Thermal correlation of the spin-½ XY antiferromagnet on the medial trellis lattice at T = 10

The infinite medial trellis lattice has sites A to E in each cell (x,y). The bonds are A–B, A–B(1,0), A–D(1,−1), A–E(0,−1), B–C, B–C(−1,0), C–D, C–E, D–E, D–E(−1,0) and their translates, where a bare letter means cell 0. Each site has Pauli matrices X, Y, Z, and H is the sum of XᵢXⱼ + YᵢYⱼ over bonds. Bound ⟨X₁X₂⟩, where spin 1 is on A and spin 2 is on B, in any equilibrium state at temperature T = 10 that has all of H's symmetries.

Bounds are rounded outwards (lower ones down, upper ones up), unless marked "about". Gaps come from the printed numbers.

In equilibrium no local operator a can lower the free energy, which gives the energy–entropy balance ⟨a†[H,a]⟩/T ≥ ⟨a†a⟩ ln(⟨a†a⟩/⟨aa†⟩). The right side is convex, and so at least its tangent (1 + t)⟨a†a⟩ − c⟨aa†⟩ whenever c ≥ eᵗ.

Number the nearby sites 3 = B(1,0), 4 = D(1,−1), 5 = E(0,−1), 6 = A(−1,0), 7 = C, 8 = C(−1,0). Then [H, X₁] = −2iZ₁Y₂ − 2iZ₁Y₃ − 2iZ₁Y₄ − 2iZ₁Y₅ and [H, Z₁] = −2iY₁X₂ + 2iX₁Y₂ − 2iY₁X₃ + 2iX₁Y₃ − 2iY₁X₄ + 2iX₁Y₄ − 2iY₁X₅ + 2iX₁Y₅, and so on. Symmetry, with complex conjugation, reduces the averages needed below to m₁ = ⟨X₁X₂⟩, m₂ = ⟨Z₁Z₂⟩, m₃ = ⟨X₁X₆⟩, m₄ = ⟨X₁X₇⟩, m₅ = ⟨X₁X₈⟩, m₆ = ⟨X₁X₄⟩, m₇ = ⟨X₂X₃⟩, m₈ = ⟨X₂X₄⟩ and m₉ = ⟨X₂X₅⟩. Each inequality is scaled to whole numbers.

For a lower bound:
a = X₁X₂ + Y₁Y₂ − Z₁Z₂ has ⟨a†a⟩ = 3 + 4m₁ − 2m₂, ⟨aa†⟩ = 3 + 4m₁ − 2m₂ and ⟨a†[H,a]⟩ = −32m₁ − 8m₃ − 8m₄ − 8m₅ − 16m₆ − 8m₇ − 8m₈ − 8m₉, and with t = 0, c = 1 gives −4m₁ − m₃ − m₄ − m₅ − 2m₆ − m₇ − m₈ − m₉ ≥ 0.
a = X₂ − X₁ − iY₁Z₂ + iZ₁Y₂ has ⟨a†a⟩ = 4 − 8m₁ − 4m₂, ⟨aa†⟩ = 4 + 4m₂ and ⟨a†[H,a]⟩ = 8 − 48m₁ − 8m₂ + 8m₃ + 8m₄ + 8m₅ − 16m₆ + 8m₇ + 8m₈ + 8m₉, and with t = 1, c = 11/4 gives 19 + 56m₁ + 91m₂ + 4m₃ + 4m₄ + 4m₅ − 8m₆ + 4m₇ + 4m₈ + 4m₉ ≥ 0.
a = Z₂ − iX₁Y₂ + iY₁X₂ − Z₁ has ⟨a†a⟩ = 4 − 8m₁ − 4m₂, ⟨aa†⟩ = 4 + 8m₁ − 4m₂ and ⟨a†[H,a]⟩ = 16 − 64m₁ − 16m₂ + 8m₃ + 8m₄ + 8m₅ − 16m₆ + 8m₇ + 8m₈ + 8m₉, and with t = 1, c = 11/4 gives 23 + 158m₁ − 23m₂ + 4m₃ + 4m₄ + 4m₅ − 8m₆ + 4m₇ + 4m₈ + 4m₉ ≥ 0.
Added with weights 18, 1, 4, these make 111 + 616m₁ − m₂ + 2m₃ + 2m₄ + 2m₅ − 76m₆ + 2m₇ + 2m₈ + 2m₉ ≥ 0. As no m exceeds 1 in size, m₁ ≥ −25/77, about −0.325.

For an upper bound:
a = Z₂ has ⟨a†a⟩ = 1, ⟨aa†⟩ = 1 and ⟨a†[H,a]⟩ = −16m₁, and with t = 0, c = 1 gives −m₁ ≥ 0.
So m₁ ≤ 0.

Imposing this for every a on k connected sites, at 12 equally spaced t up to ±0.6875, with stationarity and positive density matrices on k + 1 sites, is a semidefinite program. Gaps are relative to the size of a 14-site cluster's uncertified −0.099.
k | shapes of k sites | unknown averages | m₁ ≥ | m₁ ≤ | gap | time
1 | 3 | 6 | −1.000 | 0.002 | 1012% | 0.1 s
2 | 3 | 24 | −0.185 | −0.044 | 142% | 0.2 s
3 | 10 | 265 | −0.147 | −0.067 | 81% | 5 s

At k = 3, the range is [−0.656, 0.656] without the balance inequalities, [−0.346, −0.065] with only the negative t, [−0.147, −0.059] with only the positive t, and [−0.150, −0.065] with four t up to ±0.5625. Leaving out stationarity changes neither end by as much as 0.001. At other temperatures, with the t spaced to suit, it is [−0.028, −0.023] at T = 40, [−0.060, −0.041] at T = 20, [−0.380, −0.084] at T = 5 and [−0.630, −0.079] at T = 5/2.